Bazley against Temple for masses 1.2, 1 and 50 and charges −1, −1 and 4

In the 3D continuum (ħ = 1), three particles with masses 1.2, 1 and 50 and charges −1, −1 and 4 have
H = 5p₁²/12 + p₂²/2 + p₃²/100 + 1/r₁₂ − 4/r₁₃ − 4/r₂₃.
E is the bottom of the spectrum at zero total momentum.

Final and intermediate bounds are rounded outwards (lower ones down, upper ones up), with the masses around a fixed centre rounded up. Gaps come from the printed bounds.

1. Bazley's projection. Since p₃² = (p₁ + p₂)² = p₁²/5 − p₂²/4 + (5/4)(0.8p₁ + p₂)², the kinetic energy is at least that of masses 1.20 and 1.01 around a fixed centre. Without 1/r₁₂ the ground state is exp(−4.8r₁₃ − 4.04r₂₃), at −9.6 − 8.08 = −17.68, and the next level is 6.06 higher. That alone gives E ≥ −17.68. The bare ground state has ⟨r₁₂⟩ = 3/9.6 + 3/8.08 − (3·4.8² + 7·4.8·4.04 + 3·4.04²)/(2·8.84³) ≤ 0.5001, so by Cauchy–Schwarz 1/r₁₂ is at least 1/0.5001 times its projector. That lifts this one state and leaves the next level where it is.
E ≥ −17.68 + min(1/0.5001, 6.06) ≥ −15.681. It also shows that H's second level is at least −11.62.

2. Unscreened exponents. For ψ = exp(−4.69r₁₃ − 3.92r₂₃),
Hψ/ψ = −32291/1875 + 4/(1875r₁₃) − 0.0016/r₂₃ + 1/r₁₂ − 0.367696·cos θ, with θ the angle at 3.
1/r₁₃ has mean and standard deviation 4.69, and 1/r₂₃ has 3.92; cos θ has mean 0 and variance 1/3. These are independent. Particle 2's cloud has the potential 1/r − (3.92 + 1/r)e^(−7.84r), and ⟨1/r₁₂²⟩ = ∫k dk/((1 + k²/87.9844)(1 + k²/61.4656))².
⟨1/r₁₂⟩ = 4.69·3.92·(4.69² + 3·4.69·3.92 + 3.92²)/8.61³ ≈ 2.664836
⟨1/r₁₂²⟩ = 2·18.3848²·37.3625/6.6297² − 8·18.3848⁴·ln(4.69/3.92)/6.6297³ ≈ 12.13904, so Var(1/r₁₂) ≈ 5.0377
⟨1/(r₁₂r₁₃)⟩ = 4.69²·3.92·12.53/8.61² ≈ 14.57392, so their covariance is about 2.0758
⟨1/(r₁₂r₂₃)⟩ = 3.92²·4.69·13.3/8.61² ≈ 12.92976, so their covariance is about 2.4836
⟨cos θ/r₁₂⟩ = 18.3848²/8.61³ ≈ 0.52955
H's mean is −32291/1875 + (4/1875)·4.69 − 0.0016·3.92 + 2.664836, between −14.554 and −14.553, so E ≤ −14.553. Its variance, about ((4/1875)·4.69)² + (0.0016·3.92)² + 0.367696²/3 + 5.0377 + (8/1875)·2.0758 − 0.0032·2.4836 − 0.735392·0.52955, is at most 4.695.
Temple's inequality, mean − variance/(second level − mean), gives E ≥ −14.554 − 4.695/(14.553 − 11.62) ≥ −16.155.

3. Screened exponents. For ψ = exp(−4.4r₁₃ − 3.5r₂₃),
Hψ/ψ = −435233/30000 − 92/(375r₁₃) − 0.43/r₂₃ + 1/r₁₂ − 0.308·cos θ.
1/r₁₃ has mean and standard deviation 4.4, and 1/r₂₃ has 3.5.
⟨1/r₁₂⟩ = 4.4·3.5·(4.4² + 3·4.4·3.5 + 3.5²)/7.9³ ≈ 2.430384
⟨1/r₁₂²⟩ = 2·15.4²·31.61/7.11² − 8·15.4⁴·ln(4.4/3.5)/7.11³ ≈ 10.10707, so Var(1/r₁₂) ≈ 4.2003
⟨1/(r₁₂r₁₃)⟩ = 4.4²·3.5·11.4/7.9² ≈ 12.37725, so their covariance is about 1.6836
⟨1/(r₁₂r₂₃)⟩ = 3.5²·4.4·12.3/7.9² ≈ 10.62282, so their covariance is about 2.1165
⟨cos θ/r₁₂⟩ = 15.4²/7.9³ ≈ 0.48102
H's mean is −435233/30000 − (92/375)·4.4 − 0.43·3.5 + 2.430384, between −14.662 and −14.661, so E ≤ −14.661. Its variance, about ((92/375)·4.4)² + (0.43·3.5)² + 0.308²/3 + 4.2003 − (184/375)·1.6836 − 0.86·2.1165 − 0.616·0.48102, is at most 4.720.
Temple's inequality gives E ≥ −14.662 − 4.720/(14.661 − 11.62) ≥ −16.215.

4. Retuned exponents, aimed at Temple's bound. For ψ = exp(−4.57r₁₃ − 3.7r₂₃),
Hψ/ψ = −11919593/750000 − 188/(1875r₁₃) − 0.226/r₂₃ + 1/r₁₂ − 0.33818·cos θ.
1/r₁₃ has mean and standard deviation 4.57, and 1/r₂₃ has 3.7.
⟨1/r₁₂⟩ = 4.57·3.7·(4.57² + 3·4.57·3.7 + 3.7²)/8.27³ ≈ 2.550117
⟨1/r₁₂²⟩ = 2·16.909²·34.5749/7.1949² − 8·16.909⁴·ln(4.57/3.7)/7.1949³ ≈ 11.12320, so Var(1/r₁₂) ≈ 4.6201
⟨1/(r₁₂r₁₃)⟩ = 4.57²·3.7·11.97/8.27² ≈ 13.52438, so their covariance is about 1.8703
⟨1/(r₁₂r₂₃)⟩ = 3.7²·4.57·12.84/8.27² ≈ 11.74556, so their covariance is about 2.3101
⟨cos θ/r₁₂⟩ = 16.909²/8.27³ ≈ 0.50550
H's mean is −11919593/750000 − (188/1875)·4.57 − 0.226·3.7 + 2.550117, between −14.638 and −14.637, so E ≤ −14.637. Its variance, about ((188/1875)·4.57)² + (0.226·3.7)² + 0.33818²/3 + 4.6201 − (376/1875)·1.8703 − 0.452·2.3101 − 0.67636·0.50550, is at most 3.807.
Temple's inequality gives E ≥ −14.638 − 3.807/(14.637 − 11.62) ≥ −15.900.

Result: −15.681 ≤ E ≤ −14.661. Relative to the trial state's total binding, 14.661, the gaps are 20.6% (no repulsion), 7.0% (Bazley), 10.2% (Temple, unscreened exponents), 10.6% (Temple, screened exponents) and 8.5% (Temple, retuned exponents). A large basis gives −14.714 (uncertified), 0.967 above the lower bound and 0.053 below the upper. By Eckart's inequality, the ground state's weight in exp(−4.4r₁₃ − 3.5r₂₃) is at least (14.661 − 11.62)/(15.681 − 11.62) ≥ 0.74.

Second case. Three particles with masses 1.2, 1 and 50 and charges −3/4, −1 and 4 have
H = 5p₁²/12 + p₂²/2 + p₃²/100 + 3/(4r₁₂) − 3/r₁₃ − 4/r₂₃.

1. Bazley's projection. Dropping p₃²/100 leaves the masses 1.2 and 1 around a fixed centre. Without 3/(4r₁₂) the ground state is exp(−3.6r₁₃ − 4r₂₃), at −5.4 − 8 = −13.4, and the next level is 4.05 higher. That alone gives E ≥ −13.4. The bare ground state has ⟨r₁₂⟩ = 3/7.2 + 3/8 − (3·3.6² + 7·3.6·4 + 3·4²)/(2·7.6³) ≤ 0.5779, so by Cauchy–Schwarz 3/(4r₁₂) is at least (3/4)/0.5779 times its projector.
E ≥ −13.4 + min((3/4)/0.5779, 4.05) ≥ −12.103. It also shows that H's second level is at least −9.35.

2. Unscreened exponents. For ψ = exp(−3.52r₁₃ − 3.92r₂₃),
Hψ/ψ = −615161/46875 + 7/(1875r₁₃) − 0.0016/r₂₃ + 3/(4r₁₂) − 0.275968·cos θ, with θ the angle at 3.
1/r₁₃ has mean and standard deviation 3.52, and 1/r₂₃ has 3.92; cos θ has mean 0 and variance 1/3. These are independent. Particle 2's cloud has the potential 1/r − (3.92 + 1/r)e^(−7.84r), and ⟨1/r₁₂²⟩ = ∫k dk/((1 + k²/49.5616)(1 + k²/61.4656))².
⟨1/r₁₂⟩ = 3.52·3.92·(3.52² + 3·3.52·3.92 + 3.92²)/7.44³ ≈ 2.31694
⟨1/r₁₂²⟩ = 2·13.7984²·27.7568/2.976² − 8·13.7984⁴·ln(3.92/3.52)/2.976³ ≈ 9.16704, so Var(1/r₁₂) ≈ 3.7988
⟨1/(r₁₂r₁₃)⟩ = 3.52²·3.92·11.36/7.44² ≈ 9.96790, so their covariance is about 1.8123
⟨1/(r₁₂r₂₃)⟩ = 3.92²·3.52·10.96/7.44² ≈ 10.7098, so their covariance is about 1.6274
⟨cos θ/r₁₂⟩ = 13.7984²/7.44³ ≈ 0.46232
H's mean is −615161/46875 + (7/1875)·3.52 − 0.0016·3.92 + (3/4)·2.31694, between −11.379 and −11.378, so E ≤ −11.378. Its variance, about ((7/1875)·3.52)² + (0.0016·3.92)² + 0.275968²/3 + (9/16)·3.7988 + 0.0056·1.8123 − 0.0024·1.6274 − 0.413952·0.46232, is at most 1.978.
Temple's inequality, mean − variance/(second level − mean), gives E ≥ −11.379 − 1.978/(11.378 − 9.35) ≥ −12.355.

3. Screened exponents. For ψ = exp(−3.2r₁₃ − 3.7r₂₃),
Hψ/ψ = −340529/30000 − 101/(375r₁₃) − 0.226/r₂₃ + 3/(4r₁₂) − 0.2368·cos θ.
1/r₁₃ has mean and standard deviation 3.2, and 1/r₂₃ has 3.7.
⟨1/r₁₂⟩ = 3.2·3.7·(3.2² + 3·3.2·3.7 + 3.7²)/6.9³ ≈ 2.142675
⟨1/r₁₂²⟩ = 2·11.84²·23.93/3.45² − 8·11.84⁴·ln(3.7/3.2)/3.45³ ≈ 7.843633, so Var(1/r₁₂) ≈ 3.2526
⟨1/(r₁₂r₁₃)⟩ = 3.2²·3.7·10.6/6.9² ≈ 8.435472, so their covariance is about 1.5789
⟨1/(r₁₂r₂₃)⟩ = 3.7²·3.2·10.1/6.9² ≈ 9.293443, so their covariance is about 1.3655
⟨cos θ/r₁₂⟩ = 11.84²/6.9³ ≈ 0.42673
H's mean is −340529/30000 − (101/375)·3.2 − 0.226·3.7 + (3/4)·2.142675, between −11.443 and −11.442, so E ≤ −11.442. Its variance, about ((101/375)·3.2)² + (0.226·3.7)² + 0.2368²/3 + (9/16)·3.2526 − 0.404·1.5789 − 0.339·1.3655 − 0.3552·0.42673, is at most 2.038.
Temple's inequality gives E ≥ −11.443 − 2.038/(11.442 − 9.35) ≥ −12.418.

4. Retuned exponents, aimed at Temple's bound. For ψ = exp(−3.36r₁₃ − 3.84r₂₃),
Hψ/ψ = −12.337152 − 0.1328/r₁₃ − 0.0832/r₂₃ + 3/(4r₁₂) − 0.258048·cos θ.
1/r₁₃ has mean and standard deviation 3.36, and 1/r₂₃ has 3.84.
⟨1/r₁₂⟩ = 3.36·3.84·(3.36² + 3·3.36·3.84 + 3.84²)/7.2³ ≈ 2.238009
⟨1/r₁₂²⟩ = 2·12.9024²·26.0352/3.456² − 8·12.9024⁴·ln(3.84/3.36)/3.456³ ≈ 8.555754, so Var(1/r₁₂) ≈ 3.5471
⟨1/(r₁₂r₁₃)⟩ = 3.36²·3.84·11.04/7.2² = 9.232384, so their covariance is about 1.7127
⟨1/(r₁₂r₂₃)⟩ = 3.84²·3.36·10.56/7.2² ≈ 10.09254, so their covariance is about 1.4986
⟨cos θ/r₁₂⟩ = 12.9024²/7.2³ ≈ 0.44601
H's mean is −12.337152 − 0.1328·3.36 − 0.0832·3.84 + (3/4)·2.238009, between −11.425 and −11.424, so E ≤ −11.424. Its variance, about (0.1328·3.36)² + (0.0832·3.84)² + 0.258048²/3 + (9/16)·3.5471 − 0.1992·1.7127 − 0.1248·1.4986 − 0.387072·0.44601, is at most 1.618.
Temple's inequality gives E ≥ −11.425 − 1.618/(11.424 − 9.35) ≥ −12.206.

Result: −12.103 ≤ E ≤ −11.442. Relative to the trial state's total binding, 11.442, the gaps are 17.1% (no repulsion), 5.8% (Bazley), 8.0% (Temple, unscreened exponents), 8.5% (Temple, screened exponents) and 6.7% (Temple, retuned exponents). A large basis gives −11.472 (uncertified). By Eckart's inequality, the ground state's weight in exp(−3.2r₁₃ − 3.7r₂₃) is at least (11.442 − 9.35)/(12.103 − 9.35) ≥ 0.75.